Anisotropic Rabi model with a Stark term: fifth level of a sector

A doublet (σz = ±1, σ₊ = σ₋† = |↑⟩⟨↓|) couples to an untruncated oscillator a. In units of a's quantum,
H = a†a + 1.5σz − 0.25σz a†a + 0.6(aσ₊ + a†σ₋) + 1.5(a†σ₊ + aσ₋).
Enclose the fifth-lowest eigenvalue E among the states that H connects to |0,↓⟩ (no quanta).

Bounds are rounded outwards (lower ones down, upper ones up). Gaps come from the printed numbers.

aσ₊ annihilates |0,↓⟩, and a†σ₊ and a†σ₋ alternately generate |0,↓⟩, |1,↑⟩, |2,↓⟩, |3,↑⟩, |4,↓⟩, …. In this chain d(n) = ⟨n|H|n⟩ and β(n) = ⟨n−1|H|n⟩², counting sites from 0.
|2j,↓⟩: d(2j) = 2j − 1.5 + 0.25(2j) = 2.5j − 1.5, β(2j) = 0.36(2j).
|2j+1,↑⟩: d(2j+1) = (2j+1) + 1.5 − 0.25(2j+1) = 1.5j + 2.25, β(2j+1) = 2.25(2j+1).
Thus d = −1.5, 2.25, 1, 3.75, 3.5, 5.25, 6, 6.75, … and β = 0, 2.25, 0.72, 6.75, 1.44, 11.25, 2.16, 15.75, ….

For any weight q > 0, a link can lower the energy by at most qψ(n)² + (β/q)ψ(n−1)², by a completed square. So H ≥ diag R, with R(n) = d(n) − q(n) − β(n+1)/q(n+1) and q(0) = 0. For the tail, q(2j) = 0.32(2j) and q(2j+1) = 0.5(2j+1) give
R(2j) = 2.5j − 1.5 − 0.32(2j) − 4.5 = 1.86j − 6,
R(2j+1) = 1.5j + 2.25 − 0.5(2j+1) − 1.125 = 0.5j + 0.625.
Beyond site 12, R(n) ≥ R(13) = 3.625 ≥ x = 2.865, so there the pivots of H − x, eliminated inwards by p(n) = d(n) − x − β(n+1)/p(n+1), are at least q(n). From q(13) = 6.5, rounding down:
p(12): 10.635 − 29.25/6.5 → 6.135
p(11): 6.885 − 4.32/6.135 → 6.18
p(10): 8.135 − 24.75/6.18 → 4.13
p(9): 5.385 − 3.6/4.13 → 4.513
p(8): 5.635 − 20.25/4.513 → 1.147
p(7): 3.885 − 2.88/1.147 → 1.374
p(6): 3.135 − 15.75/1.374 → −8.328
p(5): 2.385 + 2.16/8.328 → 2.644
p(4): 0.635 − 11.25/2.644 → −3.62
p(3): 0.885 + 1.44/3.62 → 1.282
p(2): −1.865 − 6.75/1.282 → −7.131
p(1): −0.615 + 0.72/7.131 → −0.515
p(0): −4.365 + 2.25/0.515 → 0.003
With four negative pivots, Sylvester's law of inertia allows at most four levels below x, so E ≥ 2.865.

Cutting the chain after site 12 can only raise each level (Ritz). At x = 2.868, rounding up:
p(12): 10.632 → 10.632
p(11): 6.882 − 4.32/10.632 → 6.476
p(10): 8.132 − 24.75/6.476 → 4.311
p(9): 5.382 − 3.6/4.311 → 4.547
p(8): 5.632 − 20.25/4.547 → 1.179
p(7): 3.882 − 2.88/1.179 → 1.44
p(6): 3.132 − 15.75/1.44 → −7.805
p(5): 2.382 + 2.16/7.805 → 2.659
p(4): 0.632 − 11.25/2.659 → −3.598
p(3): 0.882 + 1.44/3.598 → 1.283
p(2): −1.868 − 6.75/1.283 → −7.129
p(1): −0.618 + 0.72/7.129 → −0.517
p(0): −4.368 + 2.25/0.517 → −0.015
Five are negative, so E < 2.868.

Likewise, with more digits and enough sites to converge, for levels 1 to 6:
level | uncoupled | lower | upper
1 | −1.5 | −2.0725 | −2.0724
2 | 1 | −0.8218 | −0.8217
3 | 2.25 | 0.5918 | 0.5919
4 | 3.5 | 2.0494 | 2.0495
5 | 3.75 | 2.8662 | 2.8663
6 | 5.25 | 3.5401 | 3.5402
Levels 5 and 6 stay at least 0.673 apart.

Levels 4 to 6 have the mean spacing D ≈ 0.745. Each row is a separate certificate, whose pivots keep more digits than the worked ones.
last site kept | lower (pivots) | upper (chain cut there) | gap/D | time
4 | −0.42 (tail) | 5.84 | 8.4 | 3 ms
6 | 1.44 (tail) | 5.10 | 4.9 | 3 ms
8 | 2.62 (tail) | 2.88 | 0.35 | 3 ms
10 | 2.8656 | 2.8680 | 0.0032 | 4 ms
13 | 2.866259 | 2.866290 | 4.2e-5 | 3 ms
16 | 2.866276980 | 2.866277063 | 1.1e-7 | 4 ms
(tail): set by the least R further out.

The uncertified eigenvector's largest weights are 81.7% on |1,↑⟩, 9.6% on |0,↓⟩ and 4.8% on |3,↑⟩, with ⟨a†a⟩ ≈ 1.16 and ⟨σz⟩ ≈ 0.761.